Moment hierarchy for the spin-1/2 XXZ model in a field on the J₁–J₂ Lieb lattice, J = (1, 0.2), Δ = 0.5, h = 1

Spins 1/2 with Pauli matrices X, Y, Z sit on the infinite J₁–J₂ Lieb lattice. Its 2D cell has three sites (A1, A2, B), and B(0,1) is B shifted by (0,1) cells. Each cell's eight bonds form two symmetry classes:
class 1, J₁ = 1: A1–B, A1–B(0,1), A2–B, A2–B(1,0) (first neighbours, making a connected net)
class 2, J₂ = 0.2: A1–A2, A1–A2(−1,0), A1–A2(0,1), A1–A2(−1,1) (second neighbours, making a connected net)
H = Σ J (XᵢXⱼ + YᵢYⱼ + Δ ZᵢZⱼ) − h Σ Zᵢ counts each bond once, with Δ = 0.5 and h = 1. Bound the ground-state energy per site, e.

Bounds and proved ranges are rounded outwards (lower ends down, upper ends up). Gaps and percentages come from the printed numbers.

Let t₁, t₂ be the means of ⟨XX + YY⟩ over each class, z₁, z₂ those of ⟨ZZ⟩ over each class and m(A), m(B) those of ⟨Z⟩ over each letter's sites. Then e = (4/3)t₁ + (4/15)t₂ + (2/3)z₁ + (2/15)z₂ − (2/3)m(A) − (1/3)m(B). Averaged over spin rotations about z, a bond has ⟨XX⟩ = ⟨YY⟩ = t/2. Squares give a first bound. Products are symmetrized, so that anticommuting strings cancel, and a string outside H is bounded by ±1.
Call A1 site 0 and B, B(0,1), A2, A2(−1,0), A2(0,1), A2(−1,1) sites 1 to 6, with T₁ = X₀X₁+X₀X₂+Y₀Y₁+Y₀Y₂, T₂ = X₀X₃+X₀X₄+X₀X₅+X₀X₆+Y₀Y₃+Y₀Y₄+Y₀Y₅+Y₀Y₆, T₃ = Z₀Z₁+Z₀Z₂, T₄ = Z₀Z₃+Z₀Z₄+Z₀Z₅+Z₀Z₆ and T₅ = Z₀. For V = −1.33 − 0.25 T₁ − 0.01 T₂ − 0.07 T₃ − 0.01 T₄ + T₅,
  0 ≤ V² = 1.7689 + 0.665 T₁ + 0.0266 T₂ + 0.1862 T₃ + 0.0266 T₄ − 2.66 T₅ + 0.0625 T₁² + 0.005 T₁T₂ + 0.035 T₁T₃ + 0.005 T₁T₄ − 0.5 T₁T₅ + 0.0001 T₂² + 0.0014 T₂T₃ + 0.0002 T₂T₄ − 0.02 T₂T₅ + 0.0049 T₃² + 0.0014 T₃T₄ − 0.14 T₃T₅ + 0.0001 T₄² − 0.02 T₄T₅ + T₅².
On average T₁ = 2t₁, T₂ = 4t₂, T₃ = 2z₁, T₄ = 4z₂, T₅ = m(A), T₁² ≤ 8 − 4z₁, T₁T₂ ≤ 8 + 4t₁, T₁T₃ = −2t₁, T₁T₄ = 0, T₁T₅ = 0, T₂² ≤ 32 − 8z₂, T₂T₃ = 0, T₂T₄ = −4t₂, T₂T₅ = 0, T₃² ≤ 4, T₃T₄ ≤ 4 + 4z₁, T₃T₅ = 2m(B), T₄² ≤ 16, T₄T₅ = 4m(A) and T₅² = 1, so 1.28 t₁ + 0.1056 t₂ + 0.128 z₁ + 0.1056 z₂ − 2.74 m(A) − 0.28 m(B) ≥ −3.3389.
Call B site 0 and A1, A2, A1(0,−1), A2(−1,0) sites 1 to 4, with T₁ = X₀X₁+X₀X₂+X₀X₃+X₀X₄+Y₀Y₁+Y₀Y₂+Y₀Y₃+Y₀Y₄, T₂ = Z₀Z₁+Z₀Z₂+Z₀Z₃+Z₀Z₄ and T₃ = Z₀. For V = 5.15 + T₁ + 0.71 T₂ − 0.89 T₃,
  0 ≤ V² = 26.5225 + 10.3 T₁ + 7.313 T₂ − 9.167 T₃ + T₁² + 1.42 T₁T₂ − 1.78 T₁T₃ + 0.5041 T₂² − 1.2638 T₂T₃ + 0.7921 T₃².
On average T₁ = 4t₁, T₂ = 4z₁, T₃ = m(B), T₁² ≤ 16 + 8t₂ − 8z₁, T₁T₂ = −4t₁, T₁T₃ = 0, T₂² ≤ 8 + 8z₂, T₂T₃ = 4m(A) and T₃² = 1, so 35.52 t₁ + 8t₂ + 21.252 z₁ + 4.0328 z₂ − 5.0552 m(A) − 9.167 m(B) ≥ −47.3474.
Multiplying by 0.1864 and 0.03082 and adding gives e ≥ −2.08162 + R, with the remainder R = 0.00002 t₁ + 0.00043 t₂ − 0.01218 z₁ − 0.01065 z₂ − 0.00013 m(A) + 0.00139 m(B) (rounded away from zero). Since t₁ ≥ −2, t₂ ≥ −2, z₁ ≤ 1, z₂ ≤ 1, m(A) ≤ 1 and m(B) ≥ −1, R ≥ −0.02525. So e ≥ −2.1069.

Any state bounds e from above. These repeat a unit along the given cell vectors, perhaps with commuting or disjoint gates on top, so that interval arithmetic can evaluate them on the infinite lattice.
optimized unit | repeated by | e ≤
three unentangled spins | (1,0) (0,1) | −1.2550
three spins with 8 commuting gates exp(−iθSᶻSᶻ), one a bond, in local axes | (1,0) (0,1) | −1.6097
one 12-site cluster | (2,0) (0,2) | −1.5775
one 15-site cluster joined by three 4-site gates | (2,−1) (1,2) | −1.6862

The matrix ⟨P†Q⟩ over any list of operators is positive semidefinite in every state. A ground state averaged over symmetries keeps its energy, so entries can be equated under translations and 8 point operations, and many vanish or coincide by spin symmetries and time reversal. Optimizing over the remaining entries, or moments, is a semidefinite program, whose dual certificate is verified in interval arithmetic. Lists are centred on A1 and B, with 1 included, and reach is the sum of an operator's sites' distances from the centre, in bonds. For example, with A1, B, A2, B(0,1) as sites 0 to 3, the matrix's real part includes
P \ Q | X₀ | X₁ | X₂ | iZ₀Y₂ | iZ₀Y₃
X₀ | 1 | (1/2)t₁ | (1/2)t₂ | (1/2)t₂ | (1/2)t₁
X₁ | (1/2)t₁ | 1 | (1/2)t₁ | 0 | 0
X₂ | (1/2)t₂ | (1/2)t₁ | 1 | −z₂ | 0
iZ₀Y₂ | (1/2)t₂ | 0 | −z₂ | 1 | ⟨Y₂Y₃⟩
iZ₀Y₃ | (1/2)t₁ | 0 | 0 | ⟨Y₂Y₃⟩ | 1

rung | operators added (how many at each centre) | moments | e ≥ | relative gap to −1.6862 | seconds
1 | X, Y, Z to reach 1 (21+15); H's own bond strings to reach 1 (18+12) | 32 | −1.8362 | 8.9% | <0.1
2 | X, Y, Z to reach 2 (57+51); H's own bond strings to reach 3 (84+60) | 347 | −1.8331 | 8.7% | 0.3
3 | other Pauli strings on bonds to reach 2 (60+48) | 425 | −1.7747 | 5.2% | 0.5
4 | products of spins two steps apart to reach 2 (207+126) | 1168 | −1.7513 | 3.9% | 3
5 | X, Y, Z to reach 3 (111+99); other Pauli strings on bonds to reach 4 (216+192); three-spin products to reach 2 (405+162) | 4130 | −1.7269 | 2.4% | 48
Three-spin products live on connected triples.

Starting from rung 4's −1.7513, each group of operators is either dropped or extended by one shell, and the extensions' gains were used to choose rung 5:
operators | e ≥ if dropped | next reach (how many) | moments | e ≥ if extended
X, Y, Z | −1.7595 | 3 (111+99) | 1516 | −1.7453
H's own bond strings | −1.7635 | 4 (108+96) | 1415 | −1.7510
other Pauli strings on bonds | −1.7647 | 3 (168+120) | 1620 | −1.7417
products of spins two steps apart | −1.7747 | 3 (351+342) | 2036 | −1.7484
three-spin products | absent | 2 (405+162) | 1724 | −1.7408
Dropping products of spins two steps apart costs most, 0.0234 or 36% of that rung's gap. Of the extensions that were run, that of three-spin products gains most, 0.0105 or 16% of that rung's gap.

Rung 5 raises the −2.1069 worked out above to −1.7269, with a separate certificate that isn't printed. So −1.7269 ≤ e ≤ −1.6862, which is 0.4312 to 0.4719 below the unentangled state's −1.2550. Diagonalizing 12 sites with periods (2,0) (0,2) gives an uncertified −1.7563, which the lower bound rules out for the infinite lattice. Minimizing and maximizing a mean under rung 4 and e ≤ −1.6862 bounds it too.
symmetry-averaged mean | rung 5, uncertified | best trial state | proved range
t₁ | −0.936 | −0.872 | −1.094 to −0.784
t₂ | 0.359 | 0.275 | 0.069 to 0.756
z₁ | −0.435 | −0.493 | not run
z₂ | 0.417 | 0.488 | not run
m(A) | 0.647 | 0.704 | not run
m(B) | −0.273 | −0.408 | −0.582 to 0.092
XX on A1–A1(1,0) (2 steps) | 0.090 | not run | −0.200 to 0.371
XX on A1–A1(0,1) (2 steps) | 0.206 | not run | 0.056 to 0.452
XX on A1–B(0,−1) (3 steps) | −0.170 | not run | −0.498 to 0.180
XX on A1–A2(1,0) (3 steps) | 0.095 | not run | not run
XX on A1–A1(2,0) (4 steps) | 0.104 | not run | not run

At other values of h, rung 4 and a state with commuting gates, its repeating unit and angles chosen afresh for each row, give these bounds, beside some of the rung's uncertified means:
h | e ≥ | e ≤ | relative gap | m(A) | m(B) | XX on A1–A1(1,0)
0.25 | −1.5250 | −1.4368 | 6.1% | 0.34 | −0.13 | 0.28
0.5 | −1.5869 | −1.4781 | 7.4% | 0.57 | −0.23 | 0.14
0.75 | −1.6670 | −1.5380 | 8.4% | 0.62 | −0.26 | 0.10
1.25 | −1.8379 | −1.6892 | 8.8% | 0.64 | −0.24 | 0.09
1.5 | −1.9270 | −1.7750 | 8.6% | 0.65 | −0.21 | 0.09
2 | −2.1156 | −1.9666 | 7.6% | 0.66 | −0.14 | 0.09